Particular solutions in a convex quadrilateral

The vertices are A(0, 0), B(4, 3), C(2, 3) and D(1, 2), anticlockwise. Enclose the lowest eigenvalues of the continuum −∇² with hard walls.

Bounds are rounded outwards (lower ones down, upper ones up), and the relative error ε is rounded up.

In polar coordinates about a corner, with θ = 0 on the next side and continuous across the polygon, write [ν] = J_ν(3.12r) sin νθ. If ν is a multiple of 180°/angle, this vanishes on both adjacent sides. The sum u of the terms below solves −∇²u = 3.12²u exactly, and is fitted to be small on the walls. Every fit starts from an accurate finite-element estimate of the level.

corner | angle | terms | r, θ at (2, 2.2) | value there
A | 26.57° | 0.03[6.776] | 2.973, 10.9° | 0.0083
B | 36.87° | 0.03[4.882] | 2.154, 21.8° | 0.0104
C | 135° | 1.56[4/3] + 0.4[8/3] + 0.49[4] + 0.06[16/3] | 0.8000, 45.0° | 0.8173
D | 161.57° | 0.61[1.114] + 0.01[2.228] + 0.17[3.342] − 0.1[4.456] − 0.02[5.571] | 1.020, 127.9° | 0.1619

side | u at its midpoint, corner by corner | proved bound on its size along the side
AB | −0.0758 + 0.0626 = −0.0132 | 0.014
BC | −0.0053 + 0.0018 = −0.0035 | 0.013
CD | 0.0046 + 0.0041 = 0.0087 | 0.0098
DA | 0.001 − 0.021 = −0.020 | 0.023

On the disc of radius 0.55 about (2, 2.2), the angular mean of u is 0.998 J₀(3.12r), whose square integrates to 0.998²π×0.55²(J₀² + J₁²), with J₀ = 0.389 and J₁ = 0.579 at the rim. So ‖u‖ ≥ 0.678. Then ε = (wall maximum)√area/‖u‖ ≤ 0.023√3.5/0.678 ≤ 0.064, and Moler–Payne puts a level between 3.12²/(1 ± ε), in [9.1, 10.4]. It is λ₁, since finite elements prove λ₂ ≥ 14.4. Longer sums, with the wavenumber refitted, give:

terms | relative error ε | lower | upper | time
16 | 0.058 | 9.1 | 10.4 | 0.2 s
24 | 0.020 | 9.56 | 9.96 | 0.3 s
32 | 0.0081 | 9.68 | 9.84 | 0.3 s
40 | 0.00061 | 9.753 | 9.766 | 0.4 s
48 | 0.00036 | 9.7562 | 9.7634 | 0.5 s

With one corner left out and all 32 terms placed at the others, ε is 0.24 without C (ν = 4/3), 0.058 without D (ν = 1.114), 0.0034 without A (ν = 6.776) and 0.0015 without B (ν = 4.882).

Higher levels are enclosed in the same way, and numbered by finite-element bounds on their neighbours.

level | the one before ≤ | the next ≥ | ε, 48 terms | enclosure
2 | 9.76 | 20.4 | 0.00011 | 14.5514 to 14.5547
3 | 14.6 | 26.7 | 0.00060 | 20.669 to 20.695
4 | 20.7 | 32.9 | 0.00096 | 27.109 to 27.162